Frustration among eleven commuting Pauli strings on six qubits

Each site has a spin ½ with Pauli matrices X, Y, Z, and a string is a product of these. Using the relations among its commuting terms, find the lowest eigenvalue E₀ of
  (a) H = −2Z₁Z₂Z₃ + 2Y₁X₂Z₆ + Y₁Y₃Z₅ − 3Z₁X₅X₆ − 2X₂Y₃X₄ − Z₃Z₄X₅ − 3X₄Z₅Z₆ − Y₁X₂X₄Z₅ + 2X₁X₂X₅Y₆ + 2X₂X₃Y₄X₅ − 3X₂Y₃Z₅Z₆
  (b) H = −Z₁X₂Z₃ + 2X₁Z₂X₆ − X₁X₃Z₅ − 2Z₁X₅Z₆ + X₂X₄Z₆ − 2Z₄Z₅X₆ − Y₁Y₂Z₃X₆ − Y₁Z₂X₅Y₆ − X₁Y₃X₄Y₅ + 2Z₁Z₃X₄Z₆ − Z₂X₃Z₅X₆
  (c) H = −2X₁Z₂Z₃ − Z₁X₂Z₆ − 2X₁Z₅Y₆ + 2Z₂Z₄Y₆ + Z₃Z₄Z₅ + 2Z₁Y₂Z₄X₆ − Y₁X₂Z₅X₆ − Z₁X₃X₄Z₆ − 2Y₁Y₃Y₄X₆ − Z₂Y₄X₅X₆ − Z₃Y₄Y₅Z₆
  (d) H = X₁X₃Z₅ − Z₁X₅Z₆ − Z₂X₃Z₄ + Z₃Y₄X₅ − Z₄Z₅X₆ − Y₁Y₂X₄Y₅ + X₁Y₂Y₄Y₆ − Y₁Y₃X₄Y₆ − Y₁X₃Y₅Z₆ − Z₂Y₃X₄X₅ − Z₃X₄Y₅X₆

(a) Give each string the sign that H favours: g₁ = Z₁Z₂Z₃, g₂ = −Y₁X₂Z₆, g₃ = −Y₁Y₃Z₅, g₄ = Z₁X₅X₆, g₅ = X₂Y₃X₄, g₆ = Z₃Z₄X₅, g₇ = X₄Z₅Z₆, g₈ = Y₁X₂X₄Z₅, g₉ = −X₁X₂X₅Y₆, g₁₀ = −X₂X₃Y₄X₅, g₁₁ = X₂Y₃Z₅Z₆. With the projectors uₖ = (1 − gₖ)/2,
  H = −22 + 4u₁ + 4u₂ + 2u₃ + 6u₄ + 4u₅ + 2u₆ + 6u₇ + 2u₈ + 4u₉ + 4u₁₀ + 6u₁₁.

Where a product is −1, at least one factor is −1. Among the frustrated products are
  g₂g₄g₉ = (X₁X₂X₅Y₆)(−X₁X₂X₅Y₆) = −1, so u₂ + u₄ + u₉ ≥ 1
  g₃g₅g₈ = (−Y₁X₂X₄Z₅)(Y₁X₂X₄Z₅) = −1, so u₃ + u₅ + u₈ ≥ 1
  g₅g₆g₁₀ = (X₂X₃Y₄X₅)(−X₂X₃Y₄X₅) = −1, so u₅ + u₆ + u₁₀ ≥ 1
With weights 4, 2 and 2 they add up to 4u₂ + 2u₃ + 4u₄ + 4u₅ + 2u₆ + 2u₈ + 4u₉ + 2u₁₀ ≥ 8. No coefficient exceeds H's, so E₀ ≥ −22 + 8 = −14.

The strings g₁, g₂, g₃, g₄, g₅ and g₆ are independent, so some state has g₁ = g₂ = g₃ = g₄ = g₅ = 1, g₆ = −1. In it
  g₇ = g₂g₃g₅ = 1
  g₈ = −g₃g₅ = −1
  g₉ = −g₂g₄ = −1
  g₁₀ = −g₅g₆ = 1
  g₁₁ = g₂g₃ = 1
It pays for g₆, g₈ and g₉, and has energy −22 + 2 + 2 + 4 = −14. The bounds meet, so E₀ = −14.

(b) Let g₁ = Z₁X₂Z₃, g₂ = −X₁Z₂X₆, g₃ = X₁X₃Z₅, g₄ = Z₁X₅Z₆, g₅ = −X₂X₄Z₆, g₆ = Z₄Z₅X₆, g₇ = Y₁Y₂Z₃X₆, g₈ = Y₁Z₂X₅Y₆, g₉ = X₁Y₃X₄Y₅, g₁₀ = −Z₁Z₃X₄Z₆, g₁₁ = Z₂X₃Z₅X₆. Then
  H = −15 + 2u₁ + 4u₂ + 2u₃ + 4u₄ + 2u₅ + 4u₆ + 2u₇ + 2u₈ + 2u₉ + 4u₁₀ + 2u₁₁.

Among the frustrated products are
  g₁g₂g₇ = (−Y₁Y₂Z₃X₆)(Y₁Y₂Z₃X₆) = −1, so u₁ + u₂ + u₇ ≥ 1
  g₂g₃g₁₁ = (−Z₂X₃Z₅X₆)(Z₂X₃Z₅X₆) = −1, so u₂ + u₃ + u₁₁ ≥ 1
With weights 2 and 2 they add up to 2u₁ + 4u₂ + 2u₃ + 2u₇ + 2u₁₁ ≥ 4, so E₀ ≥ −15 + 4 = −11.

The strings g₁, g₂, g₃, g₄, g₅ and g₆ are independent, so some state has g₁ = g₂ = g₄ = g₅ = g₆ = 1, g₃ = −1. In it
  g₇ = −g₁g₂ = −1
  g₈ = g₂g₄ = 1
  g₉ = −g₁g₃g₄g₅ = 1
  g₁₀ = g₁g₅ = 1
  g₁₁ = −g₂g₃ = 1
It pays for g₃ and g₇, and has energy −15 + 2 + 2 = −11. The bounds meet, so E₀ = −11.

(c) Let g₁ = X₁Z₂Z₃, g₂ = Z₁X₂Z₆, g₃ = X₁Z₅Y₆, g₄ = −Z₂Z₄Y₆, g₅ = −Z₃Z₄Z₅, g₆ = −Z₁Y₂Z₄X₆, g₇ = Y₁X₂Z₅X₆, g₈ = Z₁X₃X₄Z₆, g₉ = Y₁Y₃Y₄X₆, g₁₀ = Z₂Y₄X₅X₆, g₁₁ = Z₃Y₄Y₅Z₆. Then
  H = −16 + 4u₁ + 2u₂ + 4u₃ + 4u₄ + 2u₅ + 4u₆ + 2u₇ + 2u₈ + 4u₉ + 2u₁₀ + 2u₁₁.

Among the frustrated products are
  g₂g₄g₆ = (Z₁Y₂Z₄X₆)(−Z₁Y₂Z₄X₆) = −1, so u₂ + u₄ + u₆ ≥ 1
  g₃g₄g₆g₇ = (−X₁Z₂Z₄Z₅)(−Z₁Y₂Z₄X₆)(Y₁X₂Z₅X₆) = (−Y₁X₂Z₅X₆)(Y₁X₂Z₅X₆) = −1, so u₃ + u₄ + u₆ + u₇ ≥ 1
With weights 2 and 2 they add up to 2u₂ + 2u₃ + 4u₄ + 4u₆ + 2u₇ ≥ 4, so E₀ ≥ −16 + 4 = −12.

The strings g₁, g₂, g₃, g₄, g₈ and g₁₀ are independent, so some state has g₁ = g₂ = g₃ = g₄ = g₈ = g₁₀ = 1. In it
  g₅ = g₁g₃g₄ = 1
  g₆ = −g₂g₄ = −1
  g₇ = g₂g₃ = 1
  g₉ = g₁g₄g₈ = 1
  g₁₁ = g₁g₃g₁₀ = 1
It pays for g₆, and has energy −16 + 4 = −12. The bounds meet, so E₀ = −12.

(d) Let g₁ = −X₁X₃Z₅, g₂ = Z₁X₅Z₆, g₃ = Z₂X₃Z₄, g₄ = −Z₃Y₄X₅, g₅ = Z₄Z₅X₆, g₆ = Y₁Y₂X₄Y₅, g₇ = −X₁Y₂Y₄Y₆, g₈ = Y₁Y₃X₄Y₆, g₉ = Y₁X₃Y₅Z₆, g₁₀ = Z₂Y₃X₄X₅, g₁₁ = Z₃X₄Y₅X₆. Then
  H = −11 + 2u₁ + 2u₂ + 2u₃ + 2u₄ + 2u₅ + 2u₆ + 2u₇ + 2u₈ + 2u₉ + 2u₁₀ + 2u₁₁.

Among the frustrated products are
  g₁g₂g₉ = (−Y₁X₃Y₅Z₆)(Y₁X₃Y₅Z₆) = −1, so u₁ + u₂ + u₉ ≥ 1
  g₄g₅g₁₁ = (−Z₃X₄Y₅X₆)(Z₃X₄Y₅X₆) = −1, so u₄ + u₅ + u₁₁ ≥ 1
With weights 2 and 2 they add up to 2u₁ + 2u₂ + 2u₄ + 2u₅ + 2u₉ + 2u₁₁ ≥ 4, so E₀ ≥ −11 + 4 = −7.

The strings g₁, g₂, g₃, g₄, g₅ and g₆ are independent, so some state has g₁ = g₅ = −1, g₂ = g₃ = g₄ = g₆ = 1. In it
  g₇ = −g₂g₅g₆ = 1
  g₈ = g₁g₂g₄g₅ = 1
  g₉ = −g₁g₂ = 1
  g₁₀ = g₃g₄ = 1
  g₁₁ = −g₄g₅ = 1
It pays for g₁ and g₅, and has energy −11 + 2 + 2 = −7. The bounds meet, so E₀ = −7.